He⁺ in a hard sphere with a transverse electric field, an electric field and a magnetic field

In atomic units and without spin, H = ½(p + A)² − 2/r + 0.3x + 0.1z, with A = 0.45(−y, x, 0), in the continuum ball r < 3, with ψ = 0 at its wall. Enclose E, the lowest level.

Bounds are rounded outwards (lower ones and floors down, upper ones up). Gaps come from the printed numbers.

Split off U = 0.3x + 0.1z + 0.10125(x² + y²), which is at least −0.9 − 0.3 = −1.2 in the ball. The rest, including 0.45L_z, separates, and local energies bound its first levels:
level | orbital (m) | at least | with U = −1.2
1 | 1s | −1.998 | −3.198
2 | 2p (−1) | −0.673 | −1.873
3 | 2p (0) | −0.223 | −1.423
4 | 3d (−2) | −0.179 | −1.379
5 | 2s | 0.050 | −1.150
6 | 2p (1) | 0.227 | −0.973
7 | 3d (−1) | 0.271 | −0.929
8 | 4f (−3) | 0.336 | −0.864
9 | 3d (0) | 0.721 | −0.479
10 | 4f (−2) | 0.786 | −0.414
11 | 5g (−4) | 0.950 | −0.250

Try f = (3 − r)Y(0, 0), where Y(ℓ, m) are normalized spherical harmonics with Condon–Shortley signs.
  xY(0, 0) = r[−(√6/6)Y(1, 1) + (√6/6)Y(1, −1)], and ⟨r⟩ = 3/2.
  zY(0, 0) = r[(√3/3)Y(1, 0)], and ⟨r⟩ = 3/2.
  (x² + y²)Y(0, 0) = r²[(2/3)Y(0, 0) − (2√5/15)Y(2, 0)], and ⟨r²⟩ = 18/7.
With ⟨½p²⟩ = 5/9 and ⟨1/r⟩ = 5/6, ⟨H⟩ ≈ 5/9 − 5/3 + 0.17357, so E ≤ −0.937, and the variance is 1.649. Temple's bound E ≥ ⟨H⟩ − variance/(ρ − ⟨H⟩) needs a floor ρ under level 2 but above ⟨H⟩, and −1.873 is too low.

To raise it, replace U by sU − 1.2(1 − s), so that every level rises with s. A floor ρ for one level then stays valid at larger s. There, each negative root of (H − ρ)v = μ(H − ρ)²v in a basis gives a floor ρ + 1/μ for one of the levels below (Lehmann). With 506 polynomials, and each s chosen beforehand from their Ritz values:
s | floor used | new floors, from level 1 | seconds, given the matrices
0.05 | −0.250 for level 11 | −3.135, −1.802, −1.358, −1.304, −1.079, −0.902, −0.859, −0.786, −0.411, −0.340 | 0.1
0.25 | −0.411 for level 9 | −2.886, −1.528, −1.102, −1.006, −0.804, −0.614, −0.581, −0.472 | 0.1
0.3 | −0.472 for level 8 | −2.824, −1.461, −1.039, −0.932, −0.737, −0.541, −0.513 | 0.09
0.4 | −0.541 for level 6 | −2.700, −1.329, −0.915, −0.786, −0.604 | 0.09
0.5 | −0.604 for level 5 | −2.577, −1.199, −0.792, −0.641 | 0.09
0.6 | −0.641 for level 4 | −2.453, −1.072, −0.670 | 0.08
0.9 | −0.670 for level 3 | −2.085, −0.698 | 0.07
With ρ = −0.698 as the floor for level 2, the single function f gives about −0.9375 − 1.649/0.2395, so E ≥ −7.9. Three orthogonal functions, each normalized, do better:
function | row of H | row of H² | coefficient
(3 − r)Y(0, 0) | −0.938, 0.997, 0.196 | 2.529, −1.643, −0.084 | 5
(3 − r)(r − 3/2)Y(0, 0) | 0.997, 0.202, 0.130 | −1.643, 5.461, 0.400 | −1
r(3 − r)Y(1, −1) | 0.196, 0.130, −0.146 | −0.084, 0.400, 1.086 | −1
That mixture has ⟨H⟩ ≈ −35.064/27 ≈ −1.299, ⟨H²⟩ ≈ 87.842/27 ≈ 3.253 and variance 1.57, so −4.0 ≤ E ≤ −1.2.

Lehmann's lower bound is Temple's for the best mixture. Here it and Ritz's upper bound use polynomials in r, x, y and z that vanish at the wall, and Δ ≈ 1.39 is the distance to level 2.
degree | functions | Lehmann from −1.873 | Lehmann from −0.698 | Ritz | gap/Δ | seconds, given the matrices
1 | 1 | no bound | −7.9 | −0.9 | 5.0 | 0.003
2 | 5 | no bound | −3.7 | −1.5 | 1.6 | 0.003
3 | 14 | no bound | −3.1 | −1.8 | 0.94 | 0.003
4 | 30 | −9.7 | −2.35 | −1.94 | 0.29 | 0.004
5 | 55 | −2.73 | −2.010 | −1.960 | 0.036 | 0.005
7 | 140 | −1.9653 | −1.96209 | −1.96185 | 1.7e-4 | 0.01
9 | 285 | −1.9618679 | −1.96186157 | −1.96186109 | 3.5e-7 | 0.05

The best function has ⟨x⟩ ≈ −0.0714 (f has 0), ⟨z⟩ ≈ −0.0247 (f has 0) and ⟨x² + y²⟩ ≈ 0.465 (f has 1.71), and its largest weights are 0.9932 on Y(0, 0), 0.0043 on Y(1, −1), 0.0017 on Y(1, 1), 6.5e-4 on Y(1, 0) and 7.5e-5 on Y(2, 0) (uncertified).

Scaling the applied fields:
factor | steps in s | level 2's floor before | after | lower | upper
0.1 | 0 | −0.388 | −0.388 | −1.99675 | −1.99674
0.3 | 3 | −0.718 | −0.440 | −1.99388 | −1.99387
0.7 | 5 | −1.378 | −0.492 | −1.97965 | −1.97964
1 | 7 | −1.873 | −0.698 | −1.96187 | −1.96186
1.3 | 5 | −2.368 | −1.300 | −1.93839 | −1.93838